Glauber dynamics of a lattice gas on the two-leg ladder

Every site of the two-leg ladder (each site has 2 leg bonds and 1 rung bond) has a particle (●) or none (○). A configuration's weight has a factor 1/4 per leg bond with both ends occupied, 1/3 per rung bond with both ends occupied and 3 per particle. At rate 1 each site is redrawn given the rest. Bound the generator's least nonzero decay rate Δ, for all large periodic systems whose length is a multiple of 6 cells.

All bounds and ranges are rounded outwards (lower limits down, upper ones up). The percentage width comes from the printed bounds.

Dobrushin's bound. A one-site difference between two coupled copies heals at rate 1. It spreads to a neighbour no faster than its influence, the total variation by which it changes that neighbour's law. So Δ ≥ 1 − Σ influence. Throughout, outside neighbours are treated as independent, even if shared or adjacent, which only adds cases. A site's law, as one neighbour (the partner) changes, with one row for each value of its odds:
other neighbours | odds ●:○ without the partner | P(●) if the partner is ●, ○ | influence
leg bond:
leg ●, rung ● | 1:4 | 1/17, 1/5 | 12/85
leg ●, rung ○ | 3:4 | 3/19, 3/7 | 36/133
leg ○, rung ● | 1:1 | 1/5, 1/2 | 3/10
leg ○, rung ○ | 3:1 | 3/7, 3/4 | 9/28
rung bond:
leg ●● | 3:16 | 1/17, 3/19 | 32/323
leg ●○ | 3:4 | 1/5, 3/7 | 8/35
leg ○○ | 3:1 | 1/2, 3/4 | 1/4
Here 1 − (2·9/28 + 1·1/4) gives Δ ≥ 3/28.

Pairs. Minus the generator is a sum H of projectors hₓ = 1 − (conditional average over site x), which commute unless adjacent, so H² ≥ H + Σ{h,h′} over bonds. Also {h,h′} ≥ −c(h + h′), with c the two sites' maximal correlation given the rest. The largest distinct values:
bond | their odds without each other | joint weights | c²
leg | 3:1, 3:1 | [[9,12], [12,4]] | 108²/(21·16·21·16) = 81/784
rung | 3:1, 3:1 | [[3,3], [3,1]] | 6²/(6·4·6·4) = 1/16
So the largest c on each bond equals the largest influence, and this gains nothing on Dobrushin.

The coefficient of h may depend on the other sites, which h leaves alone. An exact check shows {h,h′} + ah + a′h′ ≥ 0 with these a, listed by the site's odds without its partner, for partner ●, ○:
leg bond: 1:4 → 0.31, 0.13; 3:4 → 0.36, 0.25; 3:1 → 0.34, 0.3; 1:1 → 0.4, 0.27
rung bond: 3:16 → 0.19, 0.1; 3:4 → 0.28, 0.22; 3:1 → 0.28, 0.21
Over its bonds, a site's a add up to 2·0.31 + 0.19 = 0.81 amid leg ●●, rung ●; 0.13 + 0.4 + 0.28 = 0.81 amid leg ●○, rung ●; 2·0.36 + 0.1 = 0.82 amid leg ●●, rung ○; 0.25 + 0.34 + 0.22 = 0.81 amid leg ●○, rung ○; 2·0.27 + 0.28 = 0.82 amid leg ○○, rung ●; 2·0.3 + 0.21 = 0.81 amid leg ○○, rung ○. The largest possible sum is 0.82, so Δ ≥ 0.18.

Clusters. A semidefinite program shares the products in H² among the bonds and the connected sets of k sites, so that each set's Σb{h,h′} + Σah is ≥ 0 for every boundary. Then Δ ≥ 1 − Σa, summed over the sets that contain a site.
k | shapes | boundary cases | Δ ≥ (each a constant) | Δ ≥ (each a depends on the neighbours) | unknowns in the latter | seconds
2 | 2 | 16 | 0.107 | 0.202 | 14 | 0.03
3 | 2 | 60 | 0.142 | 0.221 | 55 | 0.1
4 | 5 | 173 | 0.197 | 0.234 | 125 | 2
5 | 6 | 482 | 0.217 | 0.240 | 264 | 28
Without the positive products of non-neighbours, k = 5 gives 0.226.

Upper bound. Δ ≤ ⟨H²⟩/⟨H⟩ for any test function. Take Σεₓuₓ, with u = 1, 0 on ●, ○ and ε alternating in sign. With dₓ = hₓuₓ, the ratio is 1 + 2Σ_bonds Re(ε*ε′)⟨dd′⟩/Σ_sites |ε|²⟨d²⟩. Each average lies between its extremes over all boundary conditions of a surrounding patch:
patch | ⟨d²⟩ | ⟨dd′⟩ leg | ⟨dd′⟩ rung | Δ ≤
6 sites (0.01 s) | 0.153 to 0.2 | 0.041 to 0.0615 | 0.0334 to 0.0452 | 0.423
10 sites (0.02 s) | 0.171 to 0.191 | 0.0438 to 0.0522 | 0.0362 to 0.0389 | 0.352
14 sites (0.04 s) | 0.178 to 0.187 | 0.0467 to 0.0504 | 0.0375 to 0.0382 | 0.300
20 sites (0.7 s) | 0.181 to 0.184 | 0.0478 to 0.0486 | 0.03772 to 0.03782 | 0.276
Per cell, the last is 1 + (−4·0.0478 − 2·0.03772)/(2·0.184). So 0.240 ≤ Δ ≤ 0.276, a width of 13% of the upper bound.